Ternary alloy on the stretched triangular lattice: how to share the energy among clusters

The infinite stretched triangular lattice consists of the integer points (x, y) with x + y even, with metric R² = x² + 5y². Each site holds an atom X, Y or Z. An X or Y has the energy −μ, and a pair of them has V, labelled by its symmetry class and species. Z has no energy.

class | R² | example | pairs per site
1 | 4 | (0,0) to (2,0) | 1
2 | 6 | (0,0) to (1,1) | 2

Bound the ground-state energy per site, E₀, for (V₁_XX, V₁_YY, V₁_XY, V₂_XX, V₂_YY, V₂_XY, μ_X, μ_Y) = (5, 4, 1, 3, 3, 2, 7, 11), (10, −5, 7, 2, 7, −2, 8, 7) and (−4, 1, −4, 3, 2, 3, 1, 1).

With θ and P the fractions of sites and of ordered pairs that hold those species, the energy per site is E = V₁_XX P₁_XX + V₁_YY P₁_YY + 2V₁_XY P₁_XY + 2V₂_XX P₂_XX + 2V₂_YY P₂_YY + 4V₂_XY P₂_XY − μ_X θ_X − μ_Y θ_Y. If a cluster's energy ε averages to E over its symmetry images, then E₀ ≥ min ε. Equal shares divide each coefficient by the number of such terms in the cluster. Optimized shares, from a linear program, move weight between terms that are congruent under the lattice's symmetries. Consistent marginals also allow differences of congruent products that are not in H, which average to zero too. Every bound is checked exactly on all states. The clusters need not be nested, and a site's letter also stands for its value.

sites | cluster | terms in θ_X, θ_Y, P₁_XX, P₁_YY, P₁_XY, P₂_XX, P₂_YY, P₂_XY | states up to symmetry
4 | a (1,−1), b (0,0), c (2,0), d (1,1) | 4, 4, 1, 1, 2, 4, 4, 8 | 36
5 | a (0,0), b (2,0), c (1,1), d (0,2), e (2,2) | 5, 5, 2, 2, 4, 4, 4, 8 | 81
6 | a (0,0), b (2,0), c (−1,1), d (3,1), e (0,2), f (2,2) | 6, 6, 2, 2, 4, 4, 4, 8 | 216
7 | a (0,0), b (2,0), c (−1,1), d (1,1), e (3,1), f (0,2), g (2,2) | 7, 7, 4, 4, 8, 8, 8, 16 | 648

The 4-site cluster can be checked by hand. The table below lists its states up to symmetry, with their sums of the terms in θ_X, θ_Y, P₁_XX, P₁_YY, P₁_XY, P₂_XX, P₂_YY, P₂_XY, and their energies.
For (5, 4, 1, 3, 3, 2, 7, 11), equal shares for (θ_X, θ_Y, P₁_XX, P₁_YY, P₁_XY, P₂_XX, P₂_YY, P₂_XY) are (−7/4, −11/4, 5, 4, 1, 3/2, 3/2, 1), which gives ε₁ ≥ −11/2. Adding −(1/12)(aˣ + dˣ) + (1/12)(bˣ + cˣ) + (11/12)(aʸ + dʸ) − (11/12)(bʸ + cʸ) − (1/2)(aʸbˣ + aʸcˣ + bˣdʸ + cˣdʸ) + (1/2)(aˣbʸ + aˣcʸ + bʸdˣ + cʸdˣ) (aˣ is 1 if a holds X, and otherwise 0), which averages to 0, gives ε₁′ ≥ −13/3.
For (10, −5, 7, 2, 7, −2, 8, 7), equal shares are (−2, −7/4, 10, −5, 7, 1, 7/2, −1), which gives ε₂ ≥ −33/2. Adding (3/4)(aʸ + dʸ) − (3/4)(bʸ + cʸ) − 2(aʸbˣ + aʸcˣ + bˣdʸ + cˣdʸ) + 2(aˣbʸ + aˣcʸ + bʸdˣ + cʸdˣ), which averages to 0, gives ε₂′ ≥ −10.
For (−4, 1, −4, 3, 2, 3, 1, 1), equal shares are (−1/4, −1/4, −4, 1, −4, 3/2, 1, 3/2), which gives ε₃ ≥ −9/2. Adding −(aˣ + dˣ) + (bˣ + cˣ) − (aʸ + dʸ) + (bʸ + cʸ), which averages to 0, gives ε₃′ ≥ −5/2.

abcd | sums of its terms | 4ε₁ | 6ε₁′ | 4ε₂ | 2ε₂′ | 4ε₃ | 4ε₃′
ZZZZ | 0, 0, 0, 0, 0, 0, 0, 0 | 0 | 0 | 0 | 0 | 0 | 0
ZZZX | 1, 0, 0, 0, 0, 0, 0, 0 | −7 | −11 | −8 | −4 | −1 | −5
ZZZY | 0, 1, 0, 0, 0, 0, 0, 0 | −11 | −11 | −7 | −2 | −1 | −5
ZZXZ | 1, 0, 0, 0, 0, 0, 0, 0 | −7 | −10 | −8 | −4 | −1 | 3
ZZXX | 2, 0, 0, 0, 0, 1, 0, 0 | −8 | −12 | −12 | −6 | 4 | 4
ZZXY | 1, 1, 0, 0, 0, 0, 0, 1 | −14 | −18 | −19 | −12 | 4 | 4
ZZYZ | 0, 1, 0, 0, 0, 0, 0, 0 | −11 | −22 | −7 | −5 | −1 | 3
ZZYX | 1, 1, 0, 0, 0, 0, 0, 1 | −14 | −24 | −19 | −7 | 4 | 4
ZZYY | 0, 2, 0, 0, 0, 0, 1, 0 | −16 | −24 | 0 | 0 | 2 | 2
ZXXZ | 2, 0, 1, 0, 0, 0, 0, 0 | 6 | 10 | 24 | 12 | −18 | −10
ZXXX | 3, 0, 1, 0, 0, 2, 0, 0 | 11 | 17 | 24 | 12 | −7 | −3
ZXXY | 2, 1, 1, 0, 0, 0, 0, 2 | 3 | 5 | 9 | −2 | −7 | −3
ZXYZ | 1, 1, 0, 0, 1, 0, 0, 0 | −14 | −26 | 13 | 5 | −18 | −10
ZXYX | 2, 1, 0, 0, 1, 1, 0, 1 | −11 | −19 | 5 | 5 | −7 | −3
ZXYY | 1, 2, 0, 0, 1, 0, 1, 1 | −15 | −25 | 16 | 4 | −9 | −5
ZYYZ | 0, 2, 0, 1, 0, 0, 0, 0 | −6 | −20 | −34 | −20 | 2 | 10
ZYYX | 1, 2, 0, 1, 0, 0, 0, 2 | −5 | −13 | −50 | −20 | 13 | 17
ZYYY | 0, 3, 0, 1, 0, 0, 2, 0 | −5 | −13 | −13 | −8 | 9 | 13
XZZX | 2, 0, 0, 0, 0, 0, 0, 0 | −14 | −22 | −16 | −8 | −2 | −10
XZZY | 1, 1, 0, 0, 0, 0, 0, 0 | −18 | −22 | −15 | −6 | −2 | −10
XZXX | 3, 0, 0, 0, 0, 2, 0, 0 | −9 | −14 | −16 | −8 | 9 | 5
XZXY | 2, 1, 0, 0, 0, 1, 0, 1 | −15 | −20 | −23 | −14 | 9 | 5
XZYX | 2, 1, 0, 0, 0, 0, 0, 2 | −17 | −26 | −31 | −9 | 9 | 5
XZYY | 1, 2, 0, 0, 0, 0, 1, 1 | −19 | −26 | −12 | −2 | 7 | 3
XXXX | 4, 0, 1, 0, 0, 4, 0, 0 | 16 | 24 | 24 | 12 | 4 | 4
XXXY | 3, 1, 1, 0, 0, 2, 0, 2 | 8 | 12 | 9 | −2 | 4 | 4
XXYX | 3, 1, 0, 0, 1, 2, 0, 2 | −8 | −12 | −3 | 5 | 4 | 4
XXYY | 2, 2, 0, 0, 1, 1, 1, 2 | −12 | −18 | 8 | 4 | 2 | 2
XYYX | 2, 2, 0, 1, 0, 0, 0, 4 | −4 | −6 | −66 | −20 | 24 | 24
XYYY | 1, 3, 0, 1, 0, 0, 2, 2 | −4 | −6 | −29 | −8 | 20 | 20
YZZY | 0, 2, 0, 0, 0, 0, 0, 0 | −22 | −22 | −14 | −4 | −2 | −10
YZXY | 1, 2, 0, 0, 0, 0, 0, 2 | −21 | −26 | −30 | −20 | 9 | 5
YZYY | 0, 3, 0, 0, 0, 0, 2, 0 | −21 | −26 | 7 | 5 | 5 | 1
YXXY | 2, 2, 1, 0, 0, 0, 0, 4 | 0 | 0 | −6 | −16 | 4 | 4
YXYY | 1, 3, 0, 0, 1, 0, 2, 2 | −16 | −24 | 19 | 3 | 0 | 0
YYYY | 0, 4, 0, 1, 0, 0, 4, 0 | −4 | −6 | 8 | 4 | 16 | 16

For (5, 4, 1, 3, 3, 2, 7, 11), take species Y where x ≡ 0 mod 3; species X for 1; otherwise species Z (3-site cell). Its moments (θ_X, θ_Y, P₁_XX, P₁_YY, P₁_XY, P₂_XX, P₂_YY, P₂_XY) are (1/3, 1/3, 0, 0, 1/6, 0, 0, 1/6), so E₀ ≤ −13/3. The table gives a lowest state of each cluster under equal shares, and its lower bounds. Gaps, in brackets, are relative to the ordering energy (a uniformly random configuration’s energy minus this one’s), −23/9 + 13/3 = 16/9. Consistent marginals gain nothing over optimized shares on these clusters. An entry “same” repeats the bound to its left.

sites | lowest state | equal | optimized
4 | YZZY | −11/2 (66%) | −13/3
5 | XYZXY | −31/5 (105%) | −13/3
6 | ZYYZZY | −11/2 (66%) | same
7 | XYYZYXY | −37/7 (54%) | −13/3

So E₀ = −13/3. On 4 sites equal shares pick YZZY, which, averaged over the cluster's symmetries, gives ⟨bʸ⟩ = 0 but ⟨aʸ⟩ = 1, although these are congruent.

For (10, −5, 7, 2, 7, −2, 8, 7), take species X at (0,0); species Z at (0,2); otherwise species Y, with periods (4,0), (2,2) (4-site cell). Its moments are (1/4, 1/2, 0, 1/2, 0, 0, 0, 1/4), so E₀ ≤ −10. Gaps, in brackets, are relative to the ordering energy, −16/9 + 10 = 74/9. Consistent marginals gain nothing over optimized shares on these clusters.

sites | lowest state | equal | optimized
4 | XYYX | −33/2 (79%) | −10
5 | YYXYY | −81/5 (75%) | −10
6 | YYXXYY | −49/3 (77%) | −10
7 | YYXZXYY | −151/14 (9.6%) | −10

So E₀ = −10. On 4 sites equal shares pick XYYX, which gives ⟨aˣbʸ⟩ = 1 but ⟨aʸbˣ⟩ = 0.

For (−4, 1, −4, 3, 2, 3, 1, 1), take species Y at (0,0); species X at (0,2); otherwise species Z, with periods (4,0), (2,2) (4-site cell). Its moments are (1/4, 1/4, 0, 0, 1/4, 0, 0, 0), so E₀ ≤ −5/2. Gaps, in brackets, are relative to the ordering energy, 5/9 + 5/2 = 55/18. Consistent marginals gain nothing over optimized shares on these clusters.

sites | lowest state | equal | optimized
4 | ZXXZ | −9/2 (65%) | −5/2
5 | XXZXX | −24/5 (75%) | −5/2
6 | XXZZXX | −14/3 (71%) | −5/2
7 | XXZZZXX | −18/7 (2.3%) | −5/2

So E₀ = −5/2. On 4 sites equal shares pick ZXXZ, which gives ⟨bˣ⟩ = 1 but ⟨aˣ⟩ = 0.

The linear programs for the two largest clusters took 0.08 s on 6 sites and 0.2 s on 7 sites.